Finite-size gap criteria for a qutrit chain with a matrix-product ground state

On an infinite chain with the states |0⟩, |1⟩, |2⟩, Ω has amplitudes ⋯A(s₁)A(s₂)⋯, where
A(0) = [[0,0], [2,−2]]
A(1) = [[0,2], [−2,0]]
A(2) = [[0,1], [1,0]]
In H = Σhᵢ, each h projects 2 adjacent sites on the kernel of their density matrix in Ω. Bound the bulk gap Δ.

All bounds are rounded outwards (lower ones down, upper ones up). The percentage width comes from the printed bounds, as does the percentage after “at least”, which is rounded down.

The entries of A(s₁)A(s₂) give the 2-site states that occur in Ω:
(1,1): 4|10⟩ − 4|11⟩ + 2|12⟩ + 2|20⟩ − 2|21⟩ + |22⟩
(1,2): −4|10⟩ − 2|20⟩
(2,1): −4|00⟩ + 4|01⟩ − 2|02⟩
(2,2): 4|00⟩ + 4|01⟩ + 2|02⟩ − 4|11⟩ − 2|12⟩ + 2|21⟩ + |22⟩
They span 4 of 9 dimensions. Products of length 2 span all 2×2 matrices and 3 sites have exactly 4 zero-energy states. So on any longer stretch those differ only by their end indices, and Ω is the infinite chain's only one. The range of h is the orthogonal complement, spanned by these vectors:
|12⟩ + |21⟩; |00⟩ + |01⟩ + |11⟩ + |12⟩ − |21⟩; |00⟩ − 2|02⟩; |11⟩ + 4|22⟩
|10⟩ − 2|20⟩

H² is H plus anticommutators, and only those of overlapping terms can be negative. Projectors obey {h₁,h₂} ≥ −c(h₁ + h₂), where c² is the largest eigenvalue x < 1 of h₁h₂. Its distinct blocks with such an x above 0:
On the 27 states connected to |000⟩ h₁ and h₂ have ranks 15 and 15; x = 0.873
So c ≤ 0.935: H² ≥ (1 − 2c)H has coefficient −0.87 and fails.

Finite-size criteria. Let εₘ be the least nonzero level of m consecutive terms. Here ε₅ ≥ 0.0452, so for weights wⱼ the translates of (Σwⱼhⱼ)² sum to at least ε₅(Σwⱼ)²H/5, by Cauchy–Schwarz. That sum counts the products of terms n apart with weight qₙ = Σwⱼwⱼ₊ₙ. Compared with q₁H², it lacks only products of commuting terms, which are ≥ 0, and h² = h bounds its excess.
Knabe's flat weights: w = (1, 1, 1, 1, 1), q = (5, 4, 3, 2, 1), so 4H² + H ≥ (5²/5)·0.0452H, which is empty unless ε₅ > 1/5.
Gosset and Mozgunov's j(m + 1 − j): w = (5, 8, 9, 8, 5), q = (259, 224, 154, 80, 25), so 224H² + 35H ≥ (35²/5)·0.0452H, which is empty unless ε₅ > 1/7.

The transfer map E(X) = ΣA(s)XA(s)ᵀ is [[0,0,0,5], [0,0,−3,0], [0,−3,0,0], [9,−4,−4,4]] on X₁₁,X₁₂,X₂₁,X₂₂. From (x + 5)(x + 3)(x − 3)(x − 9) = 0 its top eigenvalue is λ = 9, with left eigenvector L = [[3,−1], [−1,3]] and right R = diag(5, 9). The next in modulus is −5, so the correlation length is 1.70.

One site has density matrix [[28,−4,8], [−4,28,4], [8,4,7]]/63. A single mode Σₓe^(ikx)(Oₓ − ⟨O⟩)Ω is orthogonal to Ω, so Δ is at most its energy f/S, where f and S are the Fourier sums over all x of ⟨O₀†HOₓ⟩ and of the connected Cₓ = ⟨O₀†Oₓ⟩. Cₓ and S come from unrounded values:
O | ⟨O⟩ | C₀, C₁, C₂ | f | k | S | Δ ≤
|0⟩⟨0| | 4/9 | 20/81, 0, 0 | 0.1733 + 0.08571 cos k | π | 20/81 | 0.355
|0⟩⟨1| | −4/63 | 0.440, 0.0148, 0.0859 | 0.274 + 0.0277 cos k | π | 428/567 | 0.327
|0⟩⟨2| | 8/63 | 377/3969, 4/11907, −0.00959 | 0.06862 + 0.007247 cos k | 2π/3 | 0.1088 | 0.598
|1⟩⟨0| | −4/63 | 0.440, 0.0148, 0.0859 | 0.233 + (20/217) cos k | π | 428/567 | 0.187
|1⟩⟨1| | 4/9 | 20/81, 0, 0 | 0.198 + 0.0181 cos k | π | 20/81 | 0.729
|1⟩⟨2| | 4/63 | 425/3969, −212/3969, 0.0297 | 0.0495 − 0.00452 cos k | π | 197/567 | 0.156
|2⟩⟨0| | 8/63 | 0.428, 4/11907, −0.00959 | 0.700 + (32/1209) cos k | 2π/3 | 0.442 | 1.56
|2⟩⟨1| | 4/63 | 0.440, −212/3969, 0.0297 | 0.6828 + 0.03494 cos k | π | 386/567 | 0.952
|2⟩⟨2| | 1/9 | 8/81, 0, 0 | 0.1707 − 0.008735 cos k | 0 | 8/81 | 1.64
Optimizing a plane wave of one tensor B that replaces the A's on 1, 2, 3, 4, 5 sites (8, 24, 72, 216, 648 parameters, 3 s) gives Δ ≤ 0.0317, 0.0262, 0.0257, 0.0256, 0.0256 at k = π.

The lower bounds from each length follow, but no length makes a finite-size criterion positive. A semidefinite program also finds a γ for which H² − γH splits into positive m-term pieces and positive distant products, so Δ ≥ γ.
m | largest matrix | εₘ ≥ | unknowns in the program | γ | seconds
2 | 27 | 0.0656 | 11 | fails (≈ −0.35) | 0.02
3 | 81 | 0.0641 | 276 | 0.00124 | 0.1
4 | 243 | 0.0500 | 3003 | 0.0240 | 9
5 | 729 | 0.0452 | – | not run | 0.6

So 0.0240 ≤ Δ ≤ 0.0256, a width of 6.3% of the upper bound. The level ε₅ exceeds Δ by at least 76%.

Multiplying A(1) by t and rebuilding h gives these brackets, from γ on 3 terms and B on 4 sites:
t | correlation length | Δ
1/3 | 0.754 | 0.220 to 0.223
1/2 | 0.910 | 0.129 to 0.135
1 | 1.70 | 0.00124 to 0.0256
2 | 4.73 | 0 to 0.00111
3 | 9.74 | 0 to 0.0000896